The order of the low levels of Li₂⁴⁺ beside two charges −1/2 (line, R = 0.8 bohr)

Two electrons move in the continuum around fixed point charges: Li(1), Li(2), X(1) and X(2) lie on a line in that order, with spacing R, where R = 0.8. In atomic units Ĥ = h₁ + h₂ + 1/r₁₂, with h = −∇²/2 − 3/r_Li(1) − 3/r_Li(2) + (1/2)/r_X(1) + (1/2)/r_X(2). Energies omit the Coulomb energy among the centres, −(3/2)/0.8 + (1/4)/0.8 + 9/0.8 − 2·(3/2)/1.6 − (3/2)/2.4 = 7.1875. The point group is C∞v, of whose rotations about the z axis only multiples of 45° are used to sort the states. Levels are numbered 1¹Σ⁺, 2¹Σ⁺, … in each sector. How much of their order can be proved?

Bounds are rounded outwards (lower ones down, upper ones up). Gaps come from the printed numbers.

The states of h below −1.12 are counted by the eigenvalues above 1 of its Birman–Schwinger kernel. Expanding that in 1540 Sturmians, with a bound on the rest, shows that eigenvalue number 15 is at most 0.939, so there are only 14: 6×σ + 3×π + δ. Gaussian orbitals |i⟩ approximate those, and 3×σ + 2×π more allow for correlation. Bounds on their residuals prove h ≥ Σ eᵢ|i⟩⟨i| − 1.12(1 − P), where P projects on all 21. These are the main ones used below, with their radius about the centre of |charge|, their mean inverse distance from each kind of centre (which shows where they sit) and their e:

orbital | √⟨r²⟩ | ⟨1/r_Li(1)⟩ | ⟨1/r_Li(2)⟩ | ⟨1/r_X(1)⟩ | ⟨1/r_X(2)⟩ | e
1σ | 0.631 | 2.46 | 2.18 | 0.84 | 0.50 | −8.438
2σ | 0.775 | 2.09 | 2.32 | 0.98 | 0.53 | −5.439
1π | 1.20 | 1.08 | 1.03 | 0.67 | 0.45 | −3.124
3σ | 1.71 | 0.94 | 0.74 | 0.55 | 0.41 | −2.553
4σ | 2.1 | 0.70 | 0.75 | 0.49 | 0.38 | −1.826

Without repulsion a configuration has its bare energy, the sum of its e. A state with an electron outside P is only known to lie above −8.438 − 1.12 = −9.558, a ceiling on every bound from these orbitals. Bazley's projection restores part of the repulsion: by Cauchy–Schwarz, 1/r₁₂ is at least the operator that is (Q r₁₂ Q)⁻¹ on a set Q of configurations and 0 elsewhere, so that replacement lowers every level. Here Q holds all 441 products, and the true Ĥ in the same space gives upper bounds (15 s). Each gap is relative to the level's distance below the one-electron ion at −8.437.

level | leading configuration (uncertified) | its bare energy | lower | upper | gap
1¹Σ⁺ | (1σ)² 98% | −8.438 − 8.438 = −16.876 | −15.269 | −15.163 | 1.6%
1³Σ⁺ | 1σ 2σ over 99% | −8.438 − 5.439 = −13.877 | −12.806 | −12.782 | 0.55%
2¹Σ⁺ | 1σ 2σ 97% | −8.438 − 5.439 = −13.877 | −12.137 | −11.959 | 5.1%
1³Π | 1σ 1π 98% | −8.438 − 3.124 = −11.562 | −10.680 | −10.653 | 1.2%
1¹Π | 1σ 1π 95% | −8.438 − 3.124 = −11.562 | −10.564 | −10.498 | 3.2%
2³Σ⁺ | 1σ 3σ 98% | −8.438 − 2.553 = −10.991 | −10.314 | −10.298 | 0.86%
3¹Σ⁺ | 1σ 3σ 94% | −8.438 − 2.553 = −10.991 | −10.236 | −10.194 | 2.4%
3³Σ⁺ | 1σ 4σ 97% | −8.438 − 1.826 = −10.264 | −9.696 | −9.649 | 3.9%
4¹Σ⁺ | 1σ 4σ 79% | −8.438 − 1.826 = −10.264 | −9.694 | −9.631 | 5.3%

The same calculation puts every other level at −9.558 or above, so exactly 4·1 + 1·2 + 3·3 + 1·6 = 21 states lie lower, counting each level's spin and spatial degeneracy. The proved order is 1¹Σ⁺ < 1³Σ⁺ < 2¹Σ⁺ < 1³Π < 1¹Π < 2³Σ⁺ < 3¹Σ⁺ < {3³Σ⁺, 4¹Σ⁺}, with overlapping enclosures in braces.

Separate Temple–Lehmann bounds with correlated Gaussians narrow 1¹Σ⁺ to [−15.1699025, −15.1698785], 1³Σ⁺ to [−12.7850767, −12.7849952], 2¹Σ⁺ to [−11.98151, −11.98110] and 1³Π to [−10.658537, −10.658111].

Where one configuration makes up at least half of both a triplet and a singlet of the same symmetry, the best of these enclosures test Hund's rule. The means are those of the pure configuration in each spin:

configuration | levels | ⟨r₁₂⟩ | ⟨1/r₁₂⟩ | singlet − triplet | lower level
1σ 2σ | 1³Σ⁺, 2¹Σ⁺ | 1.03, 0.668 | 1.11, 2.05 | [0.8034852, 0.8039767] | triplet
1σ 1π | 1³Π, 1¹Π | 1.25, 1.12 | 0.945, 1.16 | [0.094111, 0.160537] | triplet
1σ 3σ | 2³Σ⁺, 3¹Σ⁺ | 1.62, 1.59 | 0.719, 0.857 | [0.062, 0.120] | triplet
1σ 4σ | 3³Σ⁺, 4¹Σ⁺ | 1.91, 1.91 | 0.631, 0.693 | [−0.045, 0.065] | undecided